Three protons and three neutrons in the 0f7/2 shell with a Gaussian force: bounds on the lowest I = 3, T = 0 level

Three protons and three neutrons occupy one j = 7/2 orbit, a finite basis of 16 states, as in the simplest model of ⁴⁶V on a ⁴⁰Ca core. In MeV,
H = −2 n₀ − 1.36 n₁ − 1.25 n₂ − 1.3 n₃ − 0.66 n₄ − 1.33 n₅ − 0.38 n₆ − 2.65 n₇,
where n_J counts the pairs of angular momentum J = 0, …, 7 (isospin 1 for even J, 0 for odd). The pair energies come, scaled and rounded, from an attraction ∝ exp(−r²/μ²) that acts only in even partial waves, with μ = 1.5 in units of the oscillator length. Bound E, the lowest of the twelve levels with total spin I = 3 and isospin T = 0.

Bounds are rounded outwards (lower ones down, upper ones up), and the certificate's collected terms down. Gaps and percentages come from the printed numbers.

⟨H⟩ depends only on the mean n_J ≥ 0, so minimizing it under any conditions that every state obeys bounds E from below. There are 6·5/2 = 15 pairs, so E ≥ 15·(−2.65) = −39.75. Written as a sum over pairs, T² fixes Y = n₀ + n₂ + n₄ + n₆ at T(T + 1)/2 + 3·6·4/8 = 9. Likewise I² fixes X = 2 n₁ + 6 n₂ + 12 n₃ + 20 n₄ + 30 n₅ + 42 n₆ + 56 n₇ at I(I + 1) + 6·4·j(j + 1) = 12 + 378 = 390. These sum rules give −31.82, at n₀ = 54/7, n₆ = 9/7 and n₇ = 6.

The square of the rank-k multipole operator (k = 2, …, 7) can't be negative. Recoupled into pairs, it is G_k = 6 + 2 Σ R_k(J) n_J ≥ 0, with R_k(J) = −8(−1)^J{7/2 7/2 J; 7/2 7/2 k} (a 6j symbol). The isovector one (k ≥ 1) is G′_k = 18 + 2 (Σ_(J even) − 3 Σ_(J odd)) R_k(J) n_J ≥ 0. The SO(5) quasi-spin Casimir gives n₀ = [(6 − v)(16 − v)/4 + t(t + 1)]/8 at seniority v and reduced isospin t. State counting allows (v, t) = (2, 0), (4, 1) and (6, 0), with n₀ = 7/4, 1 and 0, so n₀ ≤ 7/4.

Of these 14 inequalities the minimum violates six. Each step imposes the violated one that raises the bound most. Only the closest runners-up are named, and bounds come from the unrounded minima.
1. G₇ = 6 − (12870 n₀ − 10010 n₁ + 6006 n₂ − 2730 n₃ + 910 n₄ − 210 n₅ + 30 n₆ − 2 n₇)/6435 is −9.43 there. Imposing G₇ ≥ 0 gives E ≥ −25.30, at n₁ ≈ 0.520, n₂ ≈ 6.99, n₄ ≈ 2.01 and n₇ ≈ 5.48. In its place, G′₁ (which was −25) would give −25.78, n₀ ≤ 7/4 would give −28.21 and G₃ (which was −8.2) would give −29.72.
2. G′₁ = 18 − (126 n₀ − 354 n₁ + 102 n₂ − 234 n₃ + 46 n₄ − 18 n₅ − 42 n₆ + 294 n₇)/63 is −17.4 there. Imposing G′₁ ≥ 0 gives E ≥ −24.50, at n₀ ≈ 4.23, n₁ = 43/24, n₄ ≈ 2.26, n₆ ≈ 2.51 and n₇ = 101/24. In its place, G₆ (which was −0.32) would give −25.29.
3. Imposing n₀ ≤ 7/4 gives E ≥ −23.56, at n₀ = 7/4, n₁ = 43/24, n₂ = 205/48, n₆ = 143/48 and n₇ = 101/24. In its place, G₃ (which was −3.5) would give −23.77.
4. G₃ = 6 − (462 n₀ + 286 n₁ + 22 n₂ − 186 n₃ − 202 n₄ + 6 n₅ + 238 n₆ − 98 n₇)/231 is −31/22 there. Imposing G₃ ≥ 0 gives E ≥ −23.32, at n₀ = 7/4, n₁ ≈ 1.13, n₂ = 205/48, n₃ ≈ 0.812, n₆ = 143/48 and n₇ ≈ 4.06.
Now all 14 hold, and G₇ is no longer tight. For a certificate, subtract the conditions with rounded multipliers, collect terms, and give all 15 pairs the lowest coefficient:
H ≥ H − 0.2277 G′₁ − 0.2501 (7/4 − n₀) − 0.1722 G₃ − 1.505 (Y − 9) − 0.01418 (X − 390)
≥ 13.5057 − 2.4551 n₀ − 2.4547 n₁ − 2.4551 n₂ − 2.4546 n₃ − 2.4330 n₄ − 1.8160 n₅ − 2.4550 n₆ − 2.4546 n₇
≥ 13.5057 − 15·2.4551 ≥ −23.33. The unrounded certificate, which isn't printed, proves the stronger −23.32.
Leaving out one group at a time, the linear program falls to −25.29 without the G′_k, to −23.59 without seniority and to −23.56 without the odd-rank G_k, and can spare the even-rank G_k.

Trial states in this sector bound E from above. One of greatest G₂, with n_J ≈ 0.84, 1.31, 3.39, 0.89, 1.69, 0.74, 3.08, 3.05, gives E ≤ −20.22. The best I = 3, T = 0 vector in 214 determinants (40 ms), with n_J ≈ 0.84, 1.05, 3.54, 0.97, 1.74, 0.91, 2.88, 3.07, gives E ≤ −20.37. The best vector's excess of 2.96 MeV over −23.33 comes from the certificate's terms (multiplier times value in the unrounded state), led by 0.2277·6.69 for G′₁ (51%), 0.6391·0.908 for n₅ (20%), 0.1722·3.30 for G₃ (19%) and 0.2501·0.912 for (7/4 − n₀) (8%).

For O of the form a†a†a† (T1) or a†a†a (T2), the three-body terms of O†O + OO† ≥ 0 cancel, which leaves 37 matrix conditions on the n_J, of size ≤ 8. Step 4 violates twelve, above all T2 at rank 1/2 and isospin 1/2. That one implies −95 n₀ − 51 n₁ + 3 n₂ + 80 n₃ + 138 n₄ + 22 n₅ − 73 n₆ + 51 n₇ ≥ 0, where step 4 has −157, and this cut alone gives −23.19. With all 37, a minimum (uncertified) has n_J ≈ 1.75, 0.89, 3.31, 1.06, 1.03, 0.52, 2.90, 3.52.
conditions | E ≥ | gap | time
sum rules | −31.82 | 387% | <1 ms
linear program | −23.32 | 99.7% | 2 ms
+ T1 | −23.32 | 99.7% | 30 ms
+ T2 | −22.06 | 57% | 70 ms
Gaps to the upper bound are shares of the 2.96 MeV of binding below −17.41, the mean energy of all T = 0 states. So −22.06 ≤ E ≤ −20.37 MeV, with the lower bound from the T2 row, whose own certificate isn't printed.

Adding ⟨H⟩ ≤ −20.37 and extremizing each n_J encloses its mean in the true lowest state.
J | linear program | + T1, T2
0 | 0.00 to 1.75 | 0.00 to 1.75
1 | 0.00 to 2.43 | 0.19 to 1.92
2 | 0.81 to 6.32 | 1.23 to 5.72
3 | 0.00 to 3.15 | 0.00 to 2.65
4 | 0.00 to 7.33 | 0.28 to 4.88
5 | 0.00 to 3.53 | 0.00 to 2.33
6 | 0.00 to 4.40 | 1.28 to 3.65
7 | 2.22 to 4.21 | 2.52 to 3.57